The best order of 7 unequal inverse-square repellers in a linear harmonic trap

7 classical particles move on the x axis: 2 of kind A (charge q = 1, trap energy 1.5x²), 2 of kind B (charge q = 2, trap energy 0.5x²), 2 of kind C (charge q = 2, trap energy 1.5x²) and 1 of kind D (charge q = 3, trap energy 0.5x²). A pair at distance r adds qq′/r². Find the order in the ground state, and enclose its energy E₀.

Bounds, including the cost of other orders, are rounded outwards (lower ones down, upper ones up), and the closest rival's energy down and its slack up. Percentages come from the printed bounds.

Clusters first. Write each trap energy as kx²/2. The k total 15, so Lagrange's identity bounds the trap energy below by Σ_pairs kk′r²/30, and each pair can be minimized alone.
pair | number | energy | best r | minimum
AA | 1 | (3/10)r² + 1/r² | 1.351 | 1.0954
AB | 4 | (1/10)r² + 2/r² | 2.115 | 0.8944
AC | 4 | (3/10)r² + 2/r² | 1.607 | 1.5492
AD | 2 | (1/10)r² + 3/r² | 2.34 | 1.0954
BB | 1 | (1/30)r² + 4/r² | 3.31 | 0.7303
BC | 4 | (1/10)r² + 4/r² | 2.515 | 1.2649
BD | 2 | (1/30)r² + 6/r² | 3.663 | 0.8944
CC | 1 | (3/10)r² + 4/r² | 1.911 | 2.1909
CD | 2 | (1/10)r² + 6/r² | 2.783 | 1.5492
So E₀ ≥ 25.92. The sum of a triple's three such pair energies has the minimum (certified as below) AAB 3.185 (×2), AAC 4.947 (×2), AAD 3.590 (×1), BAB 2.582 (×2), BAC 3.956 (×8), BAD 2.932 (×4), CAC 6.000 (×2), CAD 4.425 (×4), BCB 3.464 (×2), BBD 3.017 (×1), BCC 5.312 (×2), BCD 3.897 (×4), CCD 5.887 (×1). Each pair lies in 5 triples, and dividing the total by 5 gives E₀ ≥ 28.02. The 35 clusters of 4, divided by 10, give 30.82. The 21 clusters of 5, divided by 10, give 33.54.

In a fixed order each pair energy is convex in x′ − x, so it lies above its tangent at trial positions, a constant force 2qq′/r³. The particles then decouple. With G the net force on one from the others, minimizing kx²/2 − Gx gives E ≥ E_trial − Σ (kx − G)²/(2k) for that whole order. Take BBCAACD at −3.63, −2.23, −1.01, −0.14, 0.56, 1.48, 3.19. For each later particle, a row gives the distance, the pair energy and the force on that particle.
B₁ | 1.4, 2.041, 2.915 | 2.62, 0.583, 0.445 | 3.49, 0.164, 0.094 | 4.19, 0.114, 0.054 | 5.11, 0.153, 0.06 | 6.82, 0.129, 0.038
B₂ | 1.22, 2.687, 4.406 | 2.09, 0.458, 0.438 | 2.79, 0.257, 0.184 | 3.71, 0.291, 0.157 | 5.42, 0.204, 0.075
C₃ | 0.87, 2.642, 6.074 | 1.57, 0.811, 1.034 | 2.49, 0.645, 0.518 | 4.2, 0.34, 0.162
A₄ | 0.7, 2.041, 5.831 | 1.62, 0.762, 0.941 | 3.33, 0.271, 0.162
A₅ | 0.92, 2.363, 5.137 | 2.63, 0.434, 0.33
C₆ | 1.71, 2.052, 2.4
particle | G | kx | slack
B₁ | −3.606 | −3.63 | 0.00029
B₂ | −2.345 | −2.23 | 0.0066
C₃ | −2.937 | −3.03 | 0.0014
A₄ | −0.328 | −0.42 | 0.0014
A₅ | 1.636 | 1.68 | 0.00032
C₆ | 4.413 | 4.44 | 0.00012
D₇ | 3.167 | 3.19 | 0.00026
The rows' pair energies sum to 3.184 + 3.897 + 4.438 + 3.074 + 2.797 + 2.052, and the trap adds 19.479. The minimum for BBCAACD is therefore in [38.910, 38.921].

trial for BBCAACD | lower | upper | gap/E₀
equal spacing 1.1 from −3.6, matched to the equilibrium | −21 | 45 | 170%
equilibrium rounded to 0.1 | 38.58 | 38.95 | 0.95%
equilibrium rounded to 0.01 | 38.910 | 38.921 | 0.028%
equilibrium rounded to 0.001 | 38.91968 | 38.91994 | 0.00067%
Measured from the final upper bound, the cluster bounds leave 33%, 28%, 21% and 14%.

The closest rival, BCAACBD, taken at −3, −1.5, −0.59, 0.11, 0.98, 2.21, 3.8, has the unbalanced forces −0.011, −0.158, 0.246, −0.033, −0.015, −0.069, 0.03, so it can't go below its energy less its slack, 39.068 − 0.018 = 39.05. Certifying all 318 orders (up to reflection) at their equilibria, in interval arithmetic, took 0.6 s. The table has the lowest 14 and the highest two.
rank | order | spacings | E, at least
1 | BBCAACD | 1.40, 1.23, 0.87, 0.70, 0.92, 1.71 | 38.91991
2 | BCAACBD | 1.50, 0.92, 0.70, 0.87, 1.23, 1.59 | 39.067
3 | BBAACCD | 1.41, 1.04, 0.71, 0.84, 1.09, 1.70 | 39.469
4 | BCCAABD | 1.49, 1.08, 0.84, 0.71, 1.04, 1.61 | 39.521
5 | BBACACD | 1.40, 1.05, 0.86, 0.84, 0.92, 1.70 | 39.529
6 | BCACABD | 1.50, 0.92, 0.84, 0.86, 1.05, 1.60 | 39.628
7 | BBCACAD | 1.39, 1.22, 0.87, 0.85, 0.89, 1.51 | 40.11
8 | BCAACDB | 1.50, 0.92, 0.70, 0.87, 1.37, 1.53 | 40.31
9 | BACACBD | 1.31, 0.89, 0.85, 0.87, 1.22, 1.59 | 40.32
10 | BBCCAAD | 1.39, 1.22, 1.04, 0.83, 0.74, 1.50 | 40.54
11 | BCCAADB | 1.49, 1.08, 0.84, 0.71, 1.18, 1.55 | 40.67
12 | BAACCBD | 1.31, 0.74, 0.83, 1.03, 1.22, 1.59 | 40.80
13 | BCACADB | 1.50, 0.92, 0.84, 0.86, 1.19, 1.54 | 40.81
14 | BBACCAD | 1.40, 1.05, 0.86, 1.01, 0.89, 1.51 | 40.87
317 | ACBBDCA | 0.83, 0.91, 0.91, 1.03, 1.02, 0.83 | 69.85
318 | ACBDBCA | 0.83, 0.91, 1.02, 1.02, 0.91, 0.83 | 70.04
The first equilibrium's energy is at most 38.91992. So 38.91991 ≤ E₀ ≤ 38.91992, and the ground state is BBCAACD. Any inequivalent order costs at least 0.14 more, about 0.36% of E₀.